Certifying the spin gap of a C₁₂H₁₀ hydrocarbon with two pentagons in the Hubbard model

The molecule is C₁₂H₁₀, with the SMILES C=CC1=CC2=CC(C=C)=CC2=C1. Its 12 carbons, numbered in that order, have one π orbital each, and the 13 bonds are 1–2–…–9, 10–11–12, 3–12, 5–11 and 7–10. The Hamiltonian is H = −t Σ hᵢⱼ + U Σ nᵢ↑nᵢ↓, where hᵢⱼ = Σσ (c†ᵢσ cⱼσ + h.c.) hops along a bond. Here t = 1 and U = 3, so energies are in units of t.

For 12 π electrons in this finite lattice model, E(S) is the lowest energy with total spin S. Which spin lies lowest, and by how much?

Bounds are rounded outwards (lower ones down, upper ones up). Gaps and ratios come from the rounded numbers.

The Hückel levels are −2.431, −1.848, −1.327, −1, −0.765, −0.301, 0, 0.765, 1, 1.848, 2 and 2.059, so 12 free electrons close a shell below a gap of 0.301. Atom by atom, the frontier orbitals are (0.43, 0.13, −0.39, −0.12, 0.35, −0.12, −0.39, 0.13, 0.43, −0.12, 0.35, −0.12) at −0.301 and (0, 0, 0, 0.50, 0, −0.50, 0, 0, 0, 0.50, 0, −0.50) at 0. The odd ring on atoms 5, 6, 7, 10 and 11 puts the graph outside Lieb's theorem. The table has the first four of the seven possible spins.

S | multiplets | free electrons | E(S) ≤ (Lanczos vector)
0 | 226,512 | −15.34 | −8.399
1 | 382,239 | −15.04 | −8.239
2 | 196,625 | −13.51 | −7.419
3 | 44,044 | −11.51 | −6.384

The trial states suggest Δ = E(1) − E(0) ≈ 0.160, but a positive lower bound on Δ needs a lower bound on E(1) above −8.399. We minimize ⟨H⟩ over moments for which ⟨A†B⟩ is a positive semidefinite matrix, and verify the dual solution in interval arithmetic. The sector enters as ⟨A†Z⟩ = 0 for Z = Σnᵢ − 12 and the total Sᶻ − S and S⁺, which annihilate a multiplet's top state. Moments are averaged over the four permutations of the atoms that preserve H. Rung 0 draws A and B from 1, cᵢσ, nᵢ, nᵢ↑nᵢ↓, cᵢ↑cᵢ↓ and the spins Sᵢ, and each later rung adds a family, all together with adjoints, spin-rotated images and i ↔ j.

rung | added | moments | seconds | E(0) ≥ | E(1) ≥ | Δ ≥ | Δ ≤
0 | – | 171 and 306 | 0.5 | −15.139 | −14.991 | −6.592 | 6.900
1 | nᵢ↓cᵢ↑ on the 12 atoms | 236 and 436 | 0.6 | −9.566 | −9.215 | −0.816 | 1.327
2 | Sᶻᵢcⱼ↑ + S⁻ᵢcⱼ↓ on the 13 bonds | 470 and 918 | 2.6 | −8.953 | −8.712 | −0.313 | 0.714
3 | Sᶻᵢcₖ↑ + S⁻ᵢcₖ↓ on the 18 pairs i, k two bonds apart | 984 and 2043 | 14 | −8.743 | −8.566 | −0.167 | 0.504
4 | nᵢcⱼ↑ on the 13 bonds | 1506 and 3114 | 36 | −8.734 | −8.542 | −0.143 | 0.495
5 | c†ⱼ↓cᵢ↑cᵢ↓ on the 13 bonds | 2157 and 4433 | 74 | −8.700 | −8.490 | −0.091 | 0.461

No rung proves Δ > 0: the last leaves 0.251 between the bounds on E(1), which is 1.6 times the expected gap. The differences of each rung's two lower bounds, 0.351, 0.241, 0.177, 0.192 and 0.210 from rung 1 on, are only estimates. At rung 3, a rotation-invariant mixture with only ⟨S²⟩ ≥ 2 has 984 moments and gives E(1) ≥ −8.740, a loss of 0.174. Keeping Sᶻ = 1 but dropping the condition on S⁺ gives −8.566, with no loss at these digits.

Some uncertified moments at rung 5, beside the symmetry-averaged trial states', are:

moment | S = 0, optimum | S = 0, trial | S = 1, optimum | S = 1, trial
⟨Sᶻ₁⟩ | 0.000 | 0.000 | 0.126 | 0.123
⟨Sᶻ₂⟩ | 0.000 | 0.000 | −0.016 | −0.039
⟨Sᶻ₃⟩ | 0.000 | 0.000 | 0.067 | 0.092
⟨Sᶻ₄⟩ | 0.000 | 0.000 | 0.139 | 0.137
⟨Sᶻ₅⟩ | 0.000 | 0.000 | 0.045 | 0.050
⟨h₁₂⟩ | 1.414 | 1.433 | 1.337 | 1.397
⟨h₂₃⟩ | 0.827 | 0.807 | 0.887 | 0.851
⟨h₃₄⟩ | 0.978 | 0.945 | 0.937 | 0.929
⟨h₄₅⟩ | 1.038 | 1.072 | 1.028 | 1.069
⟨h₅,₁₁⟩ | 0.684 | 0.484 | 0.685 | 0.588
electrons per orbital at −1.000 | 1.829 | 1.846 | 1.774 | 1.843
electrons per orbital at −0.765 | 1.782 | 1.757 | 1.713 | 1.741
electrons per orbital at −0.301 | 1.192 | 1.032 | 1.073 | 1.018
electrons per orbital at 0.000 | 0.820 | 1.000 | 0.952 | 1.002

For other values of U the first rungs give these lower bounds on Δ.

U | E(0) ≤ | E(1) ≤ | difference | rung 1 | rung 2 | rung 3
1 | −12.511 | −12.346 | 0.165 | −0.028 | 0.067 | 0.103
2 | −10.151 | −10.072 | 0.079 | −0.520 | −0.210 | −0.116
4 | −7.039 | −6.832 | 0.207 | −1.010 | −0.379 | −0.196
8 | −4.043 | −3.875 | 0.168 | −1.095 | −0.382 | −0.175
16 | −2.105 | −2.016 | 0.089 | −0.740 | −0.223 | −0.083